Lehmann's bounds on two ¹Σ⁺ levels of BeHeH⁵⁺ (line with spacings R and 3R/2, R = 1 bohr)

Two electrons move in the continuum around fixed nuclei: H, He and Be lie on a line in that order, with spacings R and 3R/2, where R = 1. In atomic units Ĥ = h₁ + h₂ + 1/r₁₂, with h = −∇²/2 − 1/r_H − 2/r_He − 4/r_Be. Energies omit the nuclear repulsion, 2/1 + 8/1.5 + 4/2.5 ≈ 8.933. The point group is C∞v, of whose rotations about the z axis only multiples of 45° are used to sort the states. In the sector ¹Σ⁺ (totally symmetric), the levels are E₀ ≤ E₁ ≤ …, with each multiplet counted once. Enclose the lowest few together.

Energy bounds are rounded outwards (lower ones and ρ down, upper ones up), and certified gaps are rounded up. The height above E₀ and its percentage come from the printed bounds.

The states of h below −1.59 are counted by the eigenvalues above 1 of its Birman–Schwinger kernel. Expanding that in 1518 Sturmians, with a bound on the rest, shows that eigenvalue number 19 is at most 0.965, so there are only 18: 8×σ + 4×π + δ. Gaussian orbitals |i⟩ approximate those, and 2×π + 4×σ more allow for correlation. Bounds on their residuals prove h ≥ Σ eᵢ|i⟩⟨i| − 1.59(1 − P), where P projects on all 26. These are the main ones used below, with their radius about the centre of charge, their mean inverse distance from each kind of centre (which shows where they sit) and their e:

orbital | √⟨r²⟩ | ⟨1/r_H⟩ | ⟨1/r_He⟩ | ⟨1/r_Be⟩ | e
1σ | 0.880 | 0.40 | 0.68 | 3.99 | −9.755
2σ | 0.987 | 0.93 | 2.13 | 0.78 | −5.586
3σ | 1.44 | 1.08 | 0.99 | 0.90 | −3.509
4σ | 1.8 | 0.33 | 0.49 | 1.06 | −3.215
5σ | 2.0 | 0.75 | 0.96 | 0.58 | −2.640
6σ | 2.3 | 0.73 | 0.61 | 0.62 | −1.955
7σ | 3.0 | 0.47 | 0.46 | 0.45 | −1.718

Without repulsion a configuration has its bare energy, the sum of its e. A state with an electron outside P is only known to lie above −9.755 − 1.59 = −11.345, a ceiling on every bound from these orbitals. Bazley's projection restores part of the repulsion: by Cauchy–Schwarz, 1/r₁₂ is at least the operator that is (Q r₁₂ Q)⁻¹ on a set Q of configurations and 0 elsewhere, so that replacement lowers every level.

Alone in Q, a configuration is lifted by 1/⟨r₁₂⟩, which is less than its true ⟨1/r₁₂⟩, while the others stay at their bare energies. The lowest few are:

sector | configuration | bare | ⟨r₁₂⟩ | bare + 1/⟨r₁₂⟩ | ⟨1/r₁₂⟩
¹Σ⁺ | (1σ)² | −9.755 − 9.755 = −19.510 | 0.5499 | −17.69 | 2.49
¹Σ⁺ | 1σ 2σ | −9.755 − 5.586 = −15.341 | 1.540 | −14.69 | 0.788
¹Σ⁺ | 1σ 3σ | −9.755 − 3.509 = −13.264 | 1.701 | −12.68 | 0.908
¹Σ⁺ | 1σ 4σ | −9.755 − 3.215 = −12.970 | 1.389 | −12.25 | 1.01
¹Σ⁺ | 1σ 5σ | −9.755 − 2.640 = −12.395 | 2.229 | −11.95 | 0.586
¹Σ⁺ | 1σ 6σ | −9.755 − 1.955 = −11.710 | 2.518 | −11.31 | 0.604
¹Σ⁺ | 1σ 7σ | −9.755 − 1.718 = −11.473 | 2.804 | −11.12 | 0.455

That projection supplies a ρ ≤ Eₙ. Take the lowest n Ritz functions ψ of K correlated Gaussians, with upper bounds λ and residuals r = (Ĥ − λ)ψ. If their matrix of (Ĥ − x)(Ĥ − ρ) has k negative eigenvalues, then at least k levels lie between x and ρ, so Eₙ₋ₖ > x. That is Lehmann's bound. Even with half its kinetic energy, h is certified to stay above −19.8. So with T the electrons' kinetic energy and any s > 0, Ĥ + c ≥ (T + s)/2 for c = 39.6 + s/2. Dividing the product by Ĥ + c gives a weighted bound, in which (ρ + c)μ takes the place of ‖r‖² when x is near λ, for a certified μ ≥ 2⟨r|(T + s)⁻¹|r⟩. For comparison, "one by one" estimates the gap from applying that to single functions from the top down, each taking as its ρ the better of the result for the level above and Bazley's bound on it.

¹Σ⁺ has 12·13/2 (σ⊗σ) + 6·7/2 (π⊗π) + 1·2/2 (δ⊗δ) = 100 configurations. With Q made from the lowest orbitals:

orbitals | size of Q | E₀ ≥ | E₁ ≥ | E₂ ≥
1 | 1 | −17.692 | −15.341 | −13.264
2 | 3 | −17.677 | −14.678 | −13.264
4 | 4 | −17.673 | −14.677 | −13.264
5 | 7 | −17.657 | −14.644 | −12.970
7 | 16 | −17.620 | −14.641 | −12.602
12 | 25 | −17.606 | −14.634 | −12.567
18 | 47 | −17.596 | −14.632 | −12.564
23 | 67 | −17.548 | −14.628 | −12.558
26 | 100 | −17.391 | −14.608 | −12.511

Take n = 2, ρ = −12.511, s = 10 and c = 44.6. In brackets is each Ritz value's gap to its weighted lower bound, with both rounded outwards:

K | λ₀ | λ₁ | seconds
8 | −17.039 (1.677) | −14.453 (2.707) | 0.2
16 | −17.142 (0.357) | −14.539 (1.027) | 0.5
32 | −17.161 (0.046) | −14.569 (0.198) | 1.0
64 | −17.1637 (0.0061) | −14.574 (0.021) | 2.5
128 | −17.16404 (0.00045) | −14.5752 (0.0017) | 8.3
256 | −17.164067 (0.000048) | −14.57532 (0.00022) | 27

At K = 256, the certified gaps compare with the estimates from the matrix's diagonal alone:

level | ‖r‖²/(ρ − λ) | unweighted gap | μ(ρ + c)/(ρ − λ) | weighted gap | one by one
E₀ | 1.50/4.653067 ≈ 0.32 | 0.33 | 6.90×10⁻⁶·32.089/4.653067 ≈ 4.8×10⁻⁵ | 0.000048 | 8.0×10⁻⁵
E₁ | 1.34/2.06432 ≈ 0.65 | 0.66 | 1.31×10⁻⁵·32.089/2.06432 ≈ 0.00020 | 0.00022 | 0.00020

level | leading configurations (uncertified) | best enclosure | height above E₀
E₀ | (1σ)² 97% | [−17.164115, −17.164067] | —
E₁ | 1σ 2σ 97% | [−14.57554, −14.57532] | [2.588527, 2.588795] (±0.0052%)